Consistent marginals for the spin-(½, 1) Heisenberg comb on a J₁–J₂ backbone

Each cell n ∈ ℤ has spins aₙ and bₙ of lengths ½ and 1 (ħ = 1), and

H = Σₙ [aₙ·aₙ₊₁ + aₙ·bₙ + aₙ·aₙ₊₂].

Bound the ground-state energy per cell, e, by requiring a cluster's density matrix to look translation invariant.

Gaps and percentages come from the printed, rounded numbers, unless stated otherwise.

On the consecutive sites a₁, b₁, a₂, b₂, a₃, b₃ (written a₁…b₃), sharing each term equally among its copies gives

K = (1/2) (a₁·a₂ + a₂·a₃) + (1/3) (a₁·b₁ + a₂·b₂ + a₃·b₃) + a₁·a₃,

whose translates add up to H. The lowest sectors of K begin at −1.34955 for total spin ½ (13 multiplets), −1.297 for 3/2 (17) and −1.137 for 5/2 (12). So e ≥ −1.3496 (bounds are verified and rounded outwards). Averaged over translations, the true state has the same reduced density matrix (marginal) on a₁…b₂ and a₂…b₃, and minimizing ⟨K⟩ under that condition raises the bound to −1.2871. To see what matters, each row below requires one more operator to have the same mean on all its copies in the cluster. Each was picked for its gain and simplicity, from up to 13 tried at that step.

operator | copies' means in the previous optimal density matrix | e ≥ | part of the full gain so far | lost if only this row is dropped (from unrounded values)
aₙ·bₙ | −0.72, −0.98, −0.72 | −1.2922 | 92% | 62%
{aₙ·bₙ, bₙ·aₙ₊₁} (anticommutator) | −0.073, −0.127 | −1.2921 | 92% | 6%
{aₙ·bₙ₊₁, bₙ₊₁·aₙ₊₁} (anticommutator) | −0.15, −0.05 | −1.2889 | 97% | 6%
{aₙ₊₁·bₙ, bₙ·bₙ₊₁} (anticommutator) | −1.114, −1.129 | −1.2889 | 97% | 0.1%
{bₙ·bₙ₊₁, bₙ₊₁·aₙ₊₁} (anticommutator) | 0.04, −0.12 | −1.2889 | 97% | under 0.1%
aₙ·bₙ₊₁ | 0.071, 0.095 | −1.2888 | 97% | 3%
bₙ·aₙ₊₁ | 0.096, 0.071 | −1.2871 | 100% | 3%

The multipliers of these conditions add terms that cancel between translates. Rounded, they give the certificate

K′ = 0.5 a₁·a₂ + 0.5 a₂·a₃ + 0.5 a₁·b₁ + 0.5 a₃·b₃ + a₁·a₃ + 0.1 {a₁·b₁, b₁·a₂} − 0.1 {a₂·b₂, b₂·a₃} − 0.1 {a₁·b₂, b₂·a₂} + 0.1 {a₂·b₃, b₃·a₃} − 0.15 a₁·b₂ + 0.15 a₂·b₃ + 0.15 b₁·a₂ − 0.15 b₂·a₃.

The multiplier of {aₙ₊₁·bₙ, bₙ·bₙ₊₁} rounds to zero. The multiplier of {bₙ·bₙ₊₁, bₙ₊₁·aₙ₊₁} rounds to zero. The lowest sectors of K′ begin at −1.2894 for total spin ½, −1.269 for 3/2 and −1.206 for 5/2. So e ≥ −1.2894. The last row's −1.2871 uses the multipliers before rounding, in a separate certificate.

Matrix-product states of bond dimension χ give e ≤ −1.089 (χ = 2), −1.133 (χ = 4), −1.151 (χ = 8), −1.161 (χ = 16) and −1.166 (χ = 32). The best product state found has −0.781, so the correlation energy is about 0.385. The table's three lower bounds impose no condition, equal means for the terms of H, and equal marginals. The gap from the third to −1.166 is given relative to the correlation energy.

best cluster tried of each length | states | no condition | terms of H | marginals | gap | time
a₁…a₃ | 72 | −1.412 | −1.298 | −1.298 | 34% | 0.06 s
a₁…b₃ | 216 | −1.3496 | −1.2922 | −1.2871 | 31% | 0.09 s
a₁…a₄ | 432 | −1.323 | −1.277 | −1.260 | 24% | 0.1 s
a₁…b₄ | 1296 | −1.297 | −1.276 | −1.259 | 24% | 0.4 s
a₁…a₅ | 2592 | −1.262 | −1.217 | −1.199 | 8.6% | 2 s

Hence −1.199 ≤ e ≤ −1.166. The lower bound comes from the marginals on a₁…a₅, by a separate certificate that is not printed. On a₁…a₅, operators outside H close 35% of the gap left at −1.217.

uncertified mean (a selection) | optimum on 6 spins | on 9 | trial state
aₙ·aₙ₊₁ | −0.093 | −0.070 | −0.080
aₙ·bₙ | −0.846 | −0.895 | −0.910
aₙ·aₙ₊₂ | −0.348 | −0.235 | −0.177
{aₙ·bₙ, bₙ·aₙ₊₁} | −0.099 | −0.114 | −0.143
{aₙ·bₙ₊₁, bₙ₊₁·aₙ₊₁} | −0.099 | −0.124 | −0.144
{aₙ₊₁·bₙ, bₙ·bₙ₊₁} | −1.124 | −1.181 | −1.231
{bₙ·bₙ₊₁, bₙ₊₁·aₙ₊₁} | 0.052 | 0.296 | 0.343
aₙ·bₙ₊₁ | 0.088 | 0.096 | 0.109

The optimum has entropy 1.65 bits on a₁…b₃ but 2.98 on a₁…b₂, a drop that no translation-invariant state can have. On a₁…a₅ the drop is 0.71 bits.